The 3dδ level of CB¹⁰⁺ at R = 1.5 bohr

An electron in ℝ³ has H = −½Δ − 6/r_A − 5/r_B in atomic units, with A and B fixed 1.5 apart. In ξ = (r_A+r_B)/1.5 and η = (r_B−r_A)/1.5, 3dδ has axial angular momentum m = 2, no node in ξ and no node in η. We enclose the 3dδ eigenvalue E.

Bounds are rounded outwards (lower ones down, upper ones up). Gaps and percentages come from the printed numbers, unless stated otherwise.

At R = 0 the level is the 3d state of charge 11, at −121/18. At large R, 3dδ becomes A's n = 3 parabolic state with n₁ = 0, n₂ = 0, at −2.

With E = −(8/9)p², 2r_Ar_B(H−E) splits into
X = −∂(ξ²−1)∂ + 4/(ξ²−1) + p²(ξ²−1) − 16.5ξ on ξ > 1 and Y = −∂(1−η²)∂ + 4/(1−η²) + p²(1−η²) − 1.5η on |η| < 1.
Let α be X's lowest eigenvalue, and β Y's lowest. Both grow with p, and they cancel at the p of 3dδ. So any p and λ with α ≥ λ ≥ −β prove E ≥ −(8/9)p², and the reverse inequalities prove the reverse.

For a lower bound take p = 2.34 and λ = −10.5, and put ν = 16.5/2p = 275/78 and x = 4.68(ξ−1). Expand in Laguerre functions, f = x e^(−x/2) Σ cₖLₖ⁽²⁾(x), whose squared norms go as the binomials C(k+2,2). X is the diagonal 9.36(k+3/2) − ν(ν−1) − 16.5, plus D†D with D = x d/dx + x/2 − 197/78, minus 9.36/(x+9.36). D†D is a sum of squares that link neighbouring k. The last term is −1 plus more squares, since f²x/(x+9.36) is the minimum of (f−d)² + xd²/9.36 over a second series d with coefficients dₖ. Dropping the squares that reach k ≥ 2 can only lower X + 10.5. It leaves a diagonal tail ≥ 16.8 and this form, exact in the proof and rounded here:
−1.865c₀² + 22.49c₁² + (1.526c₀ + 3c₁)² + (c₀ − d₀)² + 3(c₁ − d₁)² + 0.3205(d₀ − d₁)².
Gaussian elimination, here and below on the exact form, gives the pivots 1.32 (d₀), 0.706 (c₀), 3.16 (d₁), 4.16 (c₁). Each negative one counts an eigenvalue under λ, and with no negative pivot, α ≥ −10.5.

On series Σ (2l+1)uₗPₗ⁽²⁾(η) of associated Legendre functions, Y − 10.5 has the form Σ C(l+2,4)[(2l+1)(l²+l−12)uₗ² + 1.5(l+3)(uₗ−uₗ₊₁)² + 5.4756(l+3)(l+4)(uₗ−uₗ₊₂)²/(2l+3)]. Dropping the squares that reach l ≥ 6 leaves a tail ≥ 30 and this symmetric 4×4 band matrix:
l | diagonal | to l+1 | to l+2 | pivot
2 | 0.9669 | −7.5 | −23.47 | 0.967
3 | 180.3 | −45 | −127.8 | 122
4 | 1306 | −157.5 | – | 314
5 | 7215 | – | – | 6585
With no negative pivot, β ≥ 10.5 and E ≥ −(8/9)(2.34)² ≥ −4.868.

For an upper bound keep every square, but set the coefficients with k ≥ 2 or l ≥ 6 to zero, which can only raise α and β. At p = 2.32, λ = −10.5 and ν = 825/232, X + 10.5 gives
−2.169c₀² + 21.33c₁² + (1.556c₀ + 3c₁)² + 3(0.5560c₁)² + (c₀ − d₀)² + 3(c₁ − d₁)² + 0.3233(d₀ − d₁)² + 1.293d₁²,
which is about −3.5 at (d₀, c₀, d₁, c₁) = (4, 6, 0, −1), so α < −10.5. Y − 10.5 gives Σ C(l+2,4)[(2l+1)(l²+l−12)uₗ² + 1.5(l+3)(uₗ−uₗ₊₁)² + 5.3824(l+3)(l+4)(uₗ−uₗ₊₂)²/(2l+3)], which is about −139 at (u₂, u₃, u₄, u₅) = (50, 2, 1, 0). So β < 10.5 and E < −4.784.

Keeping N Laguerre and L Legendre terms, and tuning p, gives these bounds on E. The spreads are the distances between the two bounds on α, and on β, at the true p.
N | L | α spread | β spread | lower | upper | gap/(−E) | time
0 | 0 | – | – | −7.91 | none | – | 5 ms
2 | 2 | 0.02 | 5 | −6.76 | −4.80 | 41% | 8 ms
2 | 4 | 0.02 | 0.02 | −4.838 | −4.826 | 0.25% | 7 ms
3 | 6 | 5×10⁻⁵ | 2×10⁻⁵ | −4.827789 | −4.827770 | 0.00039% | 7 ms
4 | 8 | 8×10⁻⁷ | 8×10⁻⁹ | −4.82777464 | −4.82777442 | 4.6×10⁻⁶% | 7 ms
The first row, with no squares, solves 6p + 8.25/p − 68.0625/p² = 13. With long cuts but one whole group of squares omitted, the bound is −6.75 without p²(1−η²) (40% too low), −5.24 without D†D (8.5% too low), −5.22 without 1.5(1−η) (8.1% too low) and −4.901 without the differences of the dₖ (1.5% too low).

Uncertified, the eigenfunctions of X and Y for 3dδ have ⟨ξ⟩ = 1.837, ⟨ξ²⟩ = 3.587, ⟨η⟩ = 0.100 and ⟨η²⟩ = 0.173. So ⟨1/r_A⟩ = (4/3)(1.837 + 0.100)/(3.587 − 0.173) = 0.756, ⟨1/r_B⟩ = (4/3)(1.837 − 0.100)/(3.587 − 0.173) = 0.678. Their unrounded values give ⟨−½Δ⟩ = 3.10 and, by the virial theorem, dE/dR = 1.2.

Changing the number of η nodes from 0, cuts that reach a gap of 0.01% before rounding give:
level | ξ, η nodes | p | N | L | E
3dδ | 0, 0 | 2.3 | 3 | 5 | [−4.8279, −4.8277]
4fδ | 0, 1 | 2.0 | 3 | 6 | [−3.6381, −3.6380]
5gδ | 0, 2 | 1.7 | 4 | 6 | [−2.4767, −2.4765]
6hδ | 0, 3 | 1.4 | 5 | 7 | [−1.7152, −1.7150]
7iδ | 0, 4 | 1.2 | 6 | 7 | [−1.2508, −1.2506]